A Lovász matrix for six Pauli strings on three qubits

Each site has a spin ½ with Pauli matrices X, Y, Z, and a string is a product of these. Enclose the lowest eigenvalue E₀ of
  (a) H = X₁ + 2Y₂ − 2X₁Z₂ + Z₁X₃ − X₁Z₃ + Z₁X₂X₃
  (b) H = 2X₁ − 3Y₂ − 2X₁Z₂ + 3Z₁X₃ + X₁Z₃ − 2Z₁X₂X₃
  (c) H = −X₁ − Y₂ − X₁Z₂ + Z₁X₃ + X₁Z₃ + Z₁X₂X₃

Bounds are rounded outwards (lower ones down, upper ones up). Percentages come from the rounded numbers as printed.

(a) These terms anticommute:
  X₁ with Z₁X₃, Z₁X₂X₃
  Y₂ with X₁Z₂, Z₁X₂X₃
  X₁Z₂ with Z₁X₃
On any set of mutually anticommuting strings P, Σ⟨P⟩² ≤ 1, because the operator Σ⟨P⟩P has the mean Σ⟨P⟩² and squares to that same number. These inequalities can be added with weights. The weighted sets
  6 × {Y₂, X₁Z₂}
  2 × {X₁, Z₁X₃}
  2 × {X₁Z₂, Z₁X₃}
  2 × {X₁, Z₁X₂X₃}
  2 × {Y₂, Z₁X₂X₃}
  3 × {X₁Z₃}
add up to 4⟨X₁⟩² + 8⟨Y₂⟩² + 8⟨X₁Z₂⟩² + 4⟨Z₁X₃⟩² + 3⟨X₁Z₃⟩² + 4⟨Z₁X₂X₃⟩² ≤ 17. By Cauchy–Schwarz, with each squared coupling divided by its coefficient in that sum,
  ⟨H⟩² ≤ 17·(1/4 + 4/8 + 4/8 + 1/4 + 1/3 + 1/4) = 425/12,
so E₀ ≥ −5√51/6 ≥ −5.9512.

The strings Z₁X₃, X₁, Z₁X₂X₃, Y₂, X₁Z₂ form an odd cycle in which only neighbours anticommute, so such sets need not be optimal. Write H = Σ hₖPₖ, in the order of H's terms. For a real symmetric N ⪰ 0, the operator Σ NₖₗPₖPₗ is a sum of squares, and the entries of anticommuting pairs drop out of it. With Nₖₗ = −3hₖhₗ for commuting pairs, take N =
  [9, −6, 6, 4, 3, 4]
  [−6, 12, −6, −6, 6, 2]
  [6, −6, 12, −2, −6, 6]
  [4, −6, −2, 8, 3, −3]
  [3, 6, −6, 3, 15, 3]
  [4, 2, 6, −3, 3, 8]
It is positive semidefinite, since
  xᵀNx = (3/5)(x₁ + 2x₂ − 2x₃ + x₄ + 5x₅ + x₆)² + (1/60)(−18x₁ + 24x₂ − 9x₃ − 18x₄ + 2x₆)² + (1/8)(−4x₁ − 7x₃ + 4x₄ − 6x₆)² + (x₁ + x₃ + x₆)² + (1/72)(9x₃ + 10x₆)² + (4/9)x₆².
All cross terms cancel in 3H² + Σ NₖₗPₖPₗ = 3·12 + 64. So H² ≤ 100/3 and E₀ ≥ −10√3/3 ≥ −5.7736.

For an upper bound, take the state (unnormalized, with Z = 1 on ↑):
  (2 + 2i)|↑↑↑⟩ + (−1 − 3i)|↑↑↓⟩ + 2|↑↓↑⟩ − 7|↑↓↓⟩ + (2 + 2i)|↓↑↑⟩ + (1 + 3i)|↓↑↓⟩ + 2|↓↓↑⟩ + 7|↓↓↓⟩ on sites 1, 2 and 3, with ⟨X₁⟩ = −47/71, ⟨Y₂⟩ = −50/71, ⟨X₁Z₂⟩ = 43/71, ⟨X₁Z₃⟩ = 1, ⟨Z₁X₃⟩ = −44/71, ⟨Z₁X₂X₃⟩ = −32/71
This gives ⟨H⟩ = −47/71 + 2·(−50/71) − 2·(43/71) − 44/71 − 1 − 32/71 = −380/71 ≤ −5.3521.

Hence −5.7736 ≤ E₀ ≤ −5.3521, a gap of 7.9% of the trial energy's depth below the spectrum's mean (at 0). Numerically (uncertified) E₀ ≈ −5.3871, so the lower bound has 92% of the slack.

(b) The weighted sets
  3 × {Y₂, X₁Z₂}
  6 × {X₁, Z₁X₃}
  3 × {X₁Z₂, Z₁X₃}
  6 × {Y₂, Z₁X₂X₃}
  2 × {X₁Z₃}
add up to 6⟨X₁⟩² + 9⟨Y₂⟩² + 6⟨X₁Z₂⟩² + 9⟨Z₁X₃⟩² + 2⟨X₁Z₃⟩² + 6⟨Z₁X₂X₃⟩² ≤ 20. By Cauchy–Schwarz,
  ⟨H⟩² ≤ 20·(4/6 + 9/9 + 4/6 + 9/9 + 1/2 + 4/6) = 90,
so E₀ ≥ −3√10 ≥ −9.4869.

With Nₖₗ = −3hₖhₗ for commuting pairs, take N =
  [22, 18, 12, 16, −6, −3]
  [18, 36, 6, 27, 9, 16]
  [12, 6, 19, −7, 6, −12]
  [16, 27, −7, 36, −9, 18]
  [−6, 9, 6, −9, 24, 6]
  [−3, 16, −12, 18, 6, 21]
It is positive semidefinite, since
  xᵀNx = (3/8)(−2x₁ + 3x₂ + 2x₃ − 3x₄ + 8x₅ + 2x₆)² + (1/280)(54x₁ + 15x₂ + 70x₃ − 19x₄ − 54x₆)² + (1/44520)(624x₁ + 1165x₂ + 1161x₄ + 636x₆)² + (1/15052)(142x₁ + 109x₂ + 121x₄)² + (1/568)(11x₂ + 7x₄)² + (1/3)x₂².
All cross terms cancel in 3H² + Σ NₖₗPₖPₗ = 3·31 + 158. So H² ≤ 251/3 and E₀ ≥ −9.1470.

For an upper bound, take the state:
  (1 + 3i)|↑↑↑⟩ + (−2 − 2i)|↑↑↓⟩ − 5|↑↓↑⟩ + 2|↑↓↓⟩ + (−1 − 3i)|↓↑↑⟩ + (−2 − 2i)|↓↑↓⟩ + 5|↓↓↑⟩ + 2|↓↓↓⟩ on sites 1, 2 and 3, with ⟨X₁⟩ = −23/47, ⟨Y₂⟩ = 38/47, ⟨X₁Z₂⟩ = 19/47, ⟨X₁Z₃⟩ = −1, ⟨Z₁X₃⟩ = −36/47, ⟨Z₁X₂X₃⟩ = 24/47
This gives ⟨H⟩ = 2·(−23/47) − 3·(38/47) − 2·(19/47) + 3·(−36/47) − 1 − 2·(24/47) = −401/47 ≤ −8.5319.

Hence −9.1470 ≤ E₀ ≤ −8.5319, a gap of 7.2% of the trial energy's depth below the spectrum's mean (at 0). Numerically E₀ ≈ −8.5633, so the lower bound has 95% of the slack.

(c) The weighted sets
  2 × {Y₂, X₁Z₂}
  2 × {X₁, Z₁X₃}
  2 × {X₁Z₂, Z₁X₃}
  2 × {X₁, Z₁X₂X₃}
  2 × {Y₂, Z₁X₂X₃}
  3 × {X₁Z₃}
add up to 4⟨X₁⟩² + 4⟨Y₂⟩² + 4⟨X₁Z₂⟩² + 4⟨Z₁X₃⟩² + 3⟨X₁Z₃⟩² + 4⟨Z₁X₂X₃⟩² ≤ 13. By Cauchy–Schwarz,
  ⟨H⟩² ≤ 13·(1/4 + 1/4 + 1/4 + 1/4 + 1/3 + 1/4) = 247/12,
so E₀ ≥ −4.5369.

With Nₖₗ = −3hₖhₗ for commuting pairs, take N =
  [6, −3, −3, −3, 3, −2]
  [−3, 6, 2, 3, 3, −3]
  [−3, 2, 6, −2, 3, 3]
  [−3, 3, −2, 6, −3, −3]
  [3, 3, 3, −3, 10, −3]
  [−2, −3, 3, −3, −3, 6]
It is positive semidefinite, since
  xᵀNx = (1/6)(6x₁ − 3x₂ − 3x₃ − 3x₄ + 3x₅ − 2x₆)² + (1/12)(−6x₂ + 3x₃ − 6x₄ − 3x₅ + 8x₆)² + (1/6)(3x₂ + 4x₃ − 3x₄ + 6x₅)² + (1/28)(5x₃ + 7x₅)² + (4/21)x₃².
All cross terms cancel in 3H² + Σ NₖₗPₖPₗ = 3·6 + 40. So H² ≤ 58/3 and E₀ ≥ −4.3970.

For an upper bound, take the state:
  2|↑↑↑⟩ − 7|↑↑↓⟩ + (3 + 2i)|↑↓↑⟩ + (−2 − 3i)|↑↓↓⟩ − 2|↓↑↑⟩ − 7|↓↑↓⟩ + (−3 − 2i)|↓↓↑⟩ + (−2 − 3i)|↓↓↓⟩ on sites 1, 2 and 3, with ⟨X₁⟩ = ⟨X₁Z₂⟩ = 45/79, ⟨Y₂⟩ = 50/79, ⟨X₁Z₃⟩ = −1, ⟨Z₁X₃⟩ = −52/79, ⟨Z₁X₂X₃⟩ = −50/79
This gives ⟨H⟩ = −45/79 − 50/79 − 45/79 − 52/79 − 1 − 50/79 = −321/79 ≤ −4.0632.

Hence −4.3970 ≤ E₀ ≤ −4.0632, a gap of 8.2% of the trial energy's depth below the spectrum's mean (at 0). Numerically E₀ ≈ −4.0777, so the lower bound has 96% of the slack.